Ground state of 27 particles with the Coulomb repulsion 1/r on a cone

27 identical classical particles lie on the cone z = ρ, ρ ≤ 1 (ρ is the distance from the z axis). Each of the 351 pairs adds v = 1/r, with r the straight-line distance. Enclose the lowest energy E₀ over all configurations.

Bounds, including the cost of any other n, are rounded outwards (lower ones down, upper ones up). Gaps come from the printed bounds.

The tangent in r² at r = 1.44 gives v ≥ 1.0416 − 0.16745r² (rounded outwards). All points lie in a ball of squared radius 1, so Σ_pairs r² ≤ 729, and E₀ ≥ 243. A regular 27-gon at ρ = 1 has the distances 0.232, 0.461, 0.684, 0.898, 1.099, 1.286, 1.455, 1.604, 1.732, 1.836, 1.916, 1.97, 1.997. Unrounded, they give v = 4.31, 2.17, 1.46, 1.11, 0.910, 0.778, 0.687, 0.623, 0.577, 0.545, 0.522, 0.508, 0.501, so E₀ ≤ 397.0.

The best of 600 numerical descents (point group Cs), with its particles grouped by place on the meridian, and with distances and energies from the unrounded positions:
particles | ρ | z | azimuths φ (°) | nearest r | Σv within
1 | 0 | 0 | – | 0.391 | 0
2 | 0.277 | 0.277 | 117 281 | 0.391 | 1.8262
5 | 0.54 to 0.62 | 0.54 to 0.62 | 19 84 166 232 314 | 0.53 to 0.63 | 11.6865
19 | 1 | 1 | 0 19 38 56 75 95 114 132 151 170 189 208 227 246 265 284 303 322 341 | 0.32 to 0.33 | 176.3770
Pairs between rows add 5.1134 (1 with 2), 5.9834 (1 with 3), 13.4350 (1 with 4), 14.7600 (2 with 3), 30.7639 (2 with 4), 91.3114 (3 with 4). The total, verified and rounded up, gives E₀ ≤ 351.257.

Let K(x, x′) = Σ_m K_m(s, s′) cos m(φ − φ′), s being the place on the meridian. If each K_m is a positive semidefinite form in a few functions of s, then Σ_ij K, with i = j included, is a sum of squares. Subtracting it and sharing the one-body terms among the pairs gives E₀ ≥ 351 min [v − 2K(x, x′) + W(x) + W(x′)] with W = −K(x, x)/26. With functions adapted to the trial configuration above, a semidefinite program picks K at sampled positions, and the minimum is then bounded rigorously on small cells that cover all positions. Its dual, the relaxed optimum, is a pair distribution that no configuration need have. The table gives its (uncertified) particle count and mean z in zones cut midway between the rows above. Gaps are relative to 27a|v′(a)| = 81.8, with a = 0.330 the median nearest distance.
functions for m = 0, 1, … | relaxed optimum | lower bound | gap | seconds
4 2 2 1 1 | 2.29 at ≈0, 0.28 at 0.32, 1.63 at 0.53, 22.8 at 1 | 315.1 | 44% | 6.6
5 3 3 2 2 1 1 1 | 1.39 at ≈0, 0.62 at 0.28, 3.9 at 0.5, 21.09 at 1 | 337.7 | 17% | 7.2
7 5 5 4 3 3 2 2 1 1 1 | 1.18 at ≈0, 1.83 at 0.34, 3.95 at 0.56, 20.04 at 1 | 347.44 | 4.7% | 7.2
10 8 7 6 6 5 4 4 3 3 3 2 1 1 1 1 1 | 1 at ≈0, 1.97 at 0.28, 5.21 at 0.6, 18.82 at 1 | 351.085 | 0.21% | 14
13 10 10 9 8 8 7 6 6 5 5 4 4 3 3 2 2 1 1 1 1 | 1 at ≈0, 1.98 at 0.27, 5.24 at 0.6, 18.78 at 1 | 351.149 | 0.13% | 19

A harmonic costs nothing on a thin ring where its own sum vanishes. On the trial's largest row, the unrounded angles give Σ_ij cos m(φ − φ′) = 2×10⁻⁵, 0.0003, 0.01, 0.002, 0.01, 0.0001, 4×10⁻⁵, 0.0001, 0.0001, 0.0002, 0.0004, 0.0002, 0.0008, 0.07 for m = 1 to 14. Most of the best kernel's gap of 0.108 is lost in passing from sampled positions to whole cells.

The number n of particles with z < 0.8125 is 8 in the trial and 8.22 in the best kernel's relaxed optimum. Once n is fixed, pairs with two, one or no particles there can have separate minima. For n = 8 a new kernel gives 28 × 0.966893 + 152 × 1.006277 + 171 × 1.000978 ≥ 351.194. One more kernel is made for n = 0 to 7 together and one for n = 9 to 27 together (70 s in all), and each n takes the best bound from any kernel, the earlier ones included:
n | E, at least
0 to 5 | 353.587
6 | 352.740
7 | 351.794
8 | 351.194
9 | 351.426
10 | 352.049
11 to 27 | 352.662
Every ground state thus has n = 8, and any other n costs at least 0.16 more. In all, 351.194 ≤ E₀ ≤ 351.257, a gap of 0.077% against the tangent's 132%.